A local average in the Blume–Capel model on the square-kagome lattice

The infinite square-kagome lattice has sites A to F in each cell (x,y). The bonds are A–B, A–C, A–D, A–F(0,−1), B–C(1,0), B–E, B–F(0,−1), C–D, C–E(−1,0), D–E, D–F, E–F and their translates, where a bare letter means cell 0. Each site has a spin σ = +1, 0 or −1. The Boltzmann weight has a factor (3/4)^(σᵢσⱼ) for each bond. Bound ⟨σᵢ²⟩ on site A, averaged over the lattice's symmetries, in any periodic Gibbs state.

Bounds are rounded outwards (lower ones down, upper ones up), and the gaps between them come from the printed numbers.

Averaging over lattice symmetries and reversing all spins keeps a state Gibbs. In a Gibbs state any finite set of free sites has Boltzmann probabilities given its boundary (the Dobrushin–Lanford–Ruelle equations), but the boundary's distribution is unknown. So any quantity's average lies between its least and greatest conditional mean, and terms that average to zero by symmetry may be added to it first. The tables give these conditional means, with one boundary state for each distinct row of means, and in each ⟨X⟩ is the wanted average.

Let site 0 = A be free, with the boundary 1 = B, 2 = C, 3 = D, 4 = F(0,−1). Take X = σ₀², Y = (σ₀σ₂ + σ₀σ₄)/2, V = (σ₁σ₄ + σ₂σ₃)/2 and W = (σ₁² + σ₃²)/2. By symmetry ⟨Y⟩ = ⟨V⟩ and ⟨X⟩ = ⟨W⟩.
boundary | odds +:0:− | X | Y | V | W | X + (2/47)(Y − V) + (1/42)(X − W)
++++ | 6561:20736:65536 | 0.7766 | −0.6353 | 1 | 1 | 0.7017
+++0 | 729:1728:4096 | 0.736 | −0.257 | 1/2 | 1 | 0.698
+++− | 81:144:256 | 337/481 | 0 | 0 | 1 | 0.693
++0+ | 729:1728:4096 | 0.7363 | −0.5138 | 1/2 | 1/2 | 0.699
++00 | 81:144:256 | 337/481 | −0.182 | 0 | 1/2 | 0.698
++0− | 9:12:16 | 25/37 | 0 | −1/2 | 1/2 | 0.701
++−+ | 81:144:256 | 337/481 | −0.364 | 0 | 1 | 0.678
++−0 | 9:12:16 | 25/37 | −7/74 | −1/2 | 1 | 0.685
++−− | 1:1:1 | 2/3 | 0 | −1 | 1 | 0.701
+0+− | 9:12:16 | 25/37 | 7/74 | −1/2 | 1 | 0.693
+00+ | 81:144:256 | 337/481 | −0.182 | 1/2 | 1/2 | 0.676
+000 | 9:12:16 | 25/37 | 0 | 0 | 1/2 | 0.680
+00− | 1:1:1 | 2/3 | 0 | −1/2 | 1/2 | 0.692
+0−+ | 9:12:16 | 25/37 | −7/74 | 1/2 | 1 | 0.643
+0−0 | 1:1:1 | 2/3 | 0 | 0 | 1 | 0.659
+−0+ | 9:12:16 | 25/37 | 0 | 1/2 | 1/2 | 0.659
+−00 | 1:1:1 | 2/3 | 0 | 0 | 1/2 | 0.671
+−0− | 16:12:9 | 25/37 | −7/37 | −1/2 | 1/2 | 0.693
+−−+ | 1:1:1 | 2/3 | 0 | 1 | 1 | 0.616
0+0+ | 81:144:256 | 337/481 | −0.364 | 0 | 0 | 0.70182
0+00 | 9:12:16 | 25/37 | −7/74 | 0 | 0 | 0.688
0+0− | 1:1:1 | 2/3 | 0 | 0 | 0 | 0.683
X is least at ++−−, +00− and four other rows, so ⟨X⟩ ≥ 2/3. X + (2/47)(Y − V) + (1/42)(X − W) is greatest at 0+0+, so ⟨X⟩ ≤ 0.7019.

Let sites 0 = A and 1 = B be free, with the boundary 2 = C, 3 = D, 4 = F(0,−1), 5 = C(1,0), 6 = E. Take X = (σ₀² + σ₁²)/2, Y = (σ₀σ₄ + σ₁σ₄)/2 and V = (σ₂σ₃ + σ₅σ₆)/2. By symmetry ⟨Y⟩ = ⟨V⟩.
boundary | X | Y | V | X + (1/45)(Y − V)
+++++ | 0.721 | −0.443 | 1 | 0.689
++++0 | 0.7088 | −0.3726 | 1/2 | 0.689
++++− | 0.70373 | −0.29292 | 0 | 0.69722
+++00 | 0.704 | −0.293 | 1/2 | 0.686
+++0− | 0.7075 | −0.2098 | 1/2 | 0.692
+++−− | 0.720 | −0.130 | 1 | 0.695
++0++ | 0.695 | 0 | 1 | 0.673
++0+0 | 0.688 | 0 | 1/2 | 0.677
++0+− | 0.690 | 0 | 0 | 0.690
++000 | 0.690 | 0 | 1/2 | 0.679
++00− | 0.700 | 0 | 1/2 | 0.689
++0−− | 0.717 | 0 | 1 | 0.695
++−++ | 0.6784 | 41/263 | 1 | 0.660
++−+0 | 0.677 | 0.077 | 1/2 | 0.668
++−+− | 0.685 | 0 | 0 | 0.685
++−00 | 0.685 | 0 | 1/2 | 0.674
++−0− | 0.700 | −0.070 | 1/2 | 0.687
+0++0 | 0.695 | −0.306 | 0 | 0.688
+0++− | 0.688 | −0.229 | −1/2 | 0.694
+0+00 | 0.688 | −0.229 | 0 | 0.683
+0+0− | 0.6897 | −0.1487 | 0 | 0.686
+00+0 | 0.678 | 0 | 0 | 0.678
+00+− | 0.677 | 0 | −1/2 | 0.688
+0000 | 0.677 | 0 | 0 | 0.677
+0−+0 | 37/55 | 0 | 0 | 0.673
+0−+− | 0.6772 | −0.0774 | −1/2 | 0.687
+0−00 | 0.67723 | −0.07738 | 0 | 0.676
+−++− | 0.678 | −41/263 | −1 | 0.697
+−+00 | 0.678 | −41/263 | −1/2 | 0.686
+−0+− | 37/55 | 0 | −1 | 0.695
+−000 | 37/55 | 0 | −1/2 | 0.684
00+00 | 0.678 | −41/263 | 0 | 0.675
X is least at +0−+0, +−0+− and +−000, so ⟨X⟩ ≥ 37/55. X + (1/45)(Y − V) is greatest at ++++−, so ⟨X⟩ ≤ 0.6973.

Using every such identity gives a linear program for the boundary states' probabilities. Each row below adds one set of free sites, which replaces any that it contains. Gaps are relative to |⟨σᵢ²⟩ − 2/3|, the distance from random states, which is 0.0201 at the last row's midpoint.
region added | unknowns | ⟨σᵢ²⟩ ≥ | ⟨σᵢ²⟩ ≤ | gap | time
each single site | 42 | 0.666 | 0.699 | 164% | <0.01 s
A, B | 87 | 0.679 | 0.690 | 55% | 0.01 s
A, C | 192 | 0.6839 | 0.6890 | 25% | 0.04 s
A, B, D | 192 | 0.6839 | 0.6890 | 25% | 0.04 s
B(−1,0), A, C | 266 | 0.6846 | 0.6888 | 21% | 0.06 s
A, B, D, E | 209 | 0.6846 | 0.6888 | 21% | 0.04 s
A, B, C, D, E | 266 | 0.6857 | 0.6876 | 9.5% | 0.2 s
A, B, D, E, A(1,0), C(1,0) | 365 | 0.68653 | 0.68699 | 2.3% | 2 s

In row 6, the range is [0.6792, 0.6943] from one region and its own symmetries alone, [0.6792, 0.6899] with identities between single sites and [0.6845, 0.6888] with those between pairs. With the weight (3/4)^(σᵢσⱼ) changed to w^(σᵢσⱼ), row 6 gives [0.7775, 0.7870] at w = 2/5, [0.7142, 0.7242] at w = 3/5, [0.6746, 0.6762] at w = 5/6 and [0.6690, 0.6694] at w = 10/11.